Boundary terms in a cluster bound for the spinless t–V model on a two-dimensional net with pentagons, 8-rings and three sites per cell at n = 1/2

Spinless fermions move on an infinite two-dimensional lattice with sites A, B and C in each cell. Each cell's bonds, with the far end's cell offset in brackets, are of four types:
  α: A–B, A–C(1,1)
  β: B–C
  γ: A–A(1,0)
  δ: C–B(1,1)
Coordination numbers are 4 for A, and 3 for B and C.

  H = Σ_bonds [−t T_ij + V q_i q_j],

with T_ij = c†_i c_j + h.c. and q_i = n_i − ½. Here t = 1 and V = 1. There are n = 1/2 fermions per site, or 3/2 per cell, and e is the ground-state energy per site.

Take the cluster A00 A01 A11 B11 C11 A22 B22 C22, with sites numbered 1 to 8 in that order. Sites are named by position, so B10 is site B of cell (1,0). Which equalities between the means of equivalent operators raise its lower bound on e most, starting from equal weights?

Bounds are rounded outwards (lower ones down, upper ones up). Gaps and percentages come from the printed numbers.

Averaging a ground state over the lattice's symmetries keeps its energy and gives equivalent terms equal means. The equivalent sites are B ~ C. So if a cluster operator h has the same total coefficient, for each type of term, as one cell of H − μ Σ q_i, then 3e = ⟨h⟩, which is at least the lowest level λ of h over all sectors of particle number. Each bound has its own best μ, and a cluster's means refer to a mixture of the lowest states of h with the right density. The cluster has the bonds α 15 34 38 67, β 45 78, γ 23, δ 57. Equal weights give
  h = −0.5(T_15 + T_34 + T_38 + T_45 + T_67 + T_78) − (T_23 + T_57) + 0.5(q_1 q_5 + q_3 q_4 + q_3 q_8 + q_4 q_5 + q_6 q_7 + q_7 q_8) + (q_2 q_3 + q_5 q_7) − μ[0.25(q_1 + q_2 + q_3 + q_6) + 0.5(q_4 + q_5 + q_7 + q_8)],
and e ≥ −1.1470 at μ ≈ −0.01. The largest sector has 70 states. Some of the means that should agree are (uncertified)
  T_15 0.573, T_34 0.304;
  q_1 q_5 −0.114, q_3 q_4 −0.039;
  q_1 −0.026, q_2 0.046, q_3 −0.005.

Upper bounds come from trial states. Uncorrelated sites, filled at random, have energy 0. A Hartree–Fock state with about equal densities on equivalent sites gives e ≤ −0.8827. Separate strips holding 9/10 of the bonds, in matrix-product states of bond dimension 50, give e ≤ −0.8449. A gap is the distance from a lower bound to −0.8827, relative to the energy 0.8827 gained over the uncorrelated sites.

If operators F and G are equivalent in the lattice, a multiple of F − G may be added to h, and the best one forces ⟨F⟩ = ⟨G⟩. Below, operators are averaged over the permutations generated by (1 6)(4 8)(5 7). For the five types of operator whose means disagree most, among simple ones on up to three orbitals, imposing just the most violated relation gives
  T_15 − T_34, with mean 0.269: e ≥ −1.1272;
  T_14 − T_35, with mean 0.075: e ≥ −1.1449;
  q_3 q_4 − q_1 q_5, with mean 0.075: e ≥ −1.1363;
  q_2 − q_1, with mean 0.072: e ≥ −1.1463;
  q_4 T_35 − q_5 T_14, with mean 0.062: e ≥ −1.1390.
Each step below makes such trials and keeps the best, reoptimizing all coefficients. An arrow is a translation, and ~ another symmetry.
step | F | G | their sites | ⟨F⟩, ⟨G⟩ before | both after | lower bound | its rise as a share of the starting gap
1 | T_15 | T_34 | A00 C11 ~ A11 B11 | 0.573, 0.304 | 0.392 | −1.1272 | 7.5%
2 | T_14 | T_35 | A00 B11 ~ A11 C11 | 0.073, −0.048 | −0.004 | −1.1226 | 1.7%
3 | q_3 q_4 | q_1 q_5 | A11 B11 ~ A00 C11 | −0.042, −0.085 | −0.057 | −1.1188 | 1.4%
4 | q_3 T_45 | q_1 T_45 | A11 B11 C11 ~ A00 B11 C11 | −0.004, −0.081 | −0.005 | −1.1171 | 0.6%
5 | q_4 T_35 | q_5 T_14 | B11 A11 C11 ~ C11 A00 B11 | −0.089, −0.104 | −0.092 | −1.1164 | 0.3%
6 | q_3 T_14 | q_1 T_35 | A11 A00 B11 ~ A00 A11 C11 | 0.027, 0.010 | 0.018 | −1.1157 | 0.3%
7 | q_3 | q_2 | A11 → A01 | 0.005, −0.085 | −0.012 | −1.1154 | 0.1%
8 | q_2 | q_1 | A01 → A00 | −0.012, −0.029 | −0.015 | −1.1150 | 0.2%
9 | q_1 q_4 | q_3 q_5 | A00 B11 ~ A11 C11 | 0.017, 0.008 | 0.008 | −1.1150 | 0%
10 | q_5 T_13 | q_4 T_13 | C11 A00 A11 ~ B11 A00 A11 | 0.003, −0.002 | 0.001 | −1.1149 | 0.04%

At step 3 the largest mismatch, 0.161 between q_3 and q_2, would have gained 0.0011, against 0.0038 for the one kept. Steps 2, 4, 5, 6, 9 and 10 bring in operators that h did not contain. Rounded to three decimals, the final certificate, at μ = −0.405, adds to h
  0.325(T_15 − T_34) + 0.233(T_14 − T_35) + 0.664(q_3 q_4 − q_1 q_5) − 0.009(q_3 T_45 − q_1 T_45) + 0.27(q_4 T_35 − q_5 T_14) + 0.241(q_3 T_14 − q_1 T_35) + 0.113(q_3 − q_2) + 0.095(q_2 − q_1) + 0.059(q_1 q_4 − q_3 q_5) + 0.047(q_5 T_13 − q_4 T_13).
With 0, 1, 2, … fermions the lowest levels are about 0.64, −1.72, −3.29, −3.345, −3.345, −3.345, −2.91, −0.70, 1.86. The proved minimum gives e ≥ −3.3449/3 ≥ −1.1150. A separate certificate, not shown, has less rounded coefficients, and its own minimum over all particle numbers gives −1.1149.

Optimizing the weights of H's terms imposes 5 relations and gives −1.1239. Whole families add to that:
family | more relations | lower bound | share of that gap closed
+ T_ij | 1 | −1.1166 | 3.0%
+ q_k T_ij | 6 | −1.1174 | 2.7%
+ q_k q_i q_j | 2 | −1.1224 | 0.6%
+ the families on up to two orbitals together | 2 | −1.1162 | 3.2%
+ the families on up to three orbitals together | 10 | −1.1149 | 3.7%
The single families' largest mismatches at the optimized weights are T_14 0.089 against T_35 −0.046; q_5 T_13 0.015 against q_4 T_13 −0.023; q_1 q_4 q_5 0.005 against q_3 q_4 q_5 −0.001.
The family q_i q_j, with one relation, gains next to nothing alone and has no row. The last row took 0.1 s from a warm start, and the ten chosen relations reach 100% of its gain over their starting point.

The gap 0.2322 of the best bound splits among the terms of H by the difference of their uncertified means:
term | coefficient per site | mean in the bound | in the best trial state | part of the gap
T_ij on α bonds | −2/3 | 0.379 | 0.417 | −0.025
q_i q_j on α bonds | 2/3 | −0.059 | −0.044 | 0.010
T_ij on β bonds | −1/3 | 0.543 | 0.471 | 0.024
q_i q_j on β bonds | 1/3 | −0.096 | −0.055 | 0.014
T_ij on γ bonds | −1/3 | 0.824 | 0.456 | 0.123
q_i q_j on γ bonds | 1/3 | −0.182 | −0.052 | 0.043
T_ij on δ bonds | −1/3 | 0.687 | 0.602 | 0.028
q_i q_j on δ bonds | 1/3 | −0.136 | −0.090 | 0.015

Result: −1.1149 ≤ e ≤ −0.8827, a gap of 26%. The lower bound comes from the separate certificate for step 10.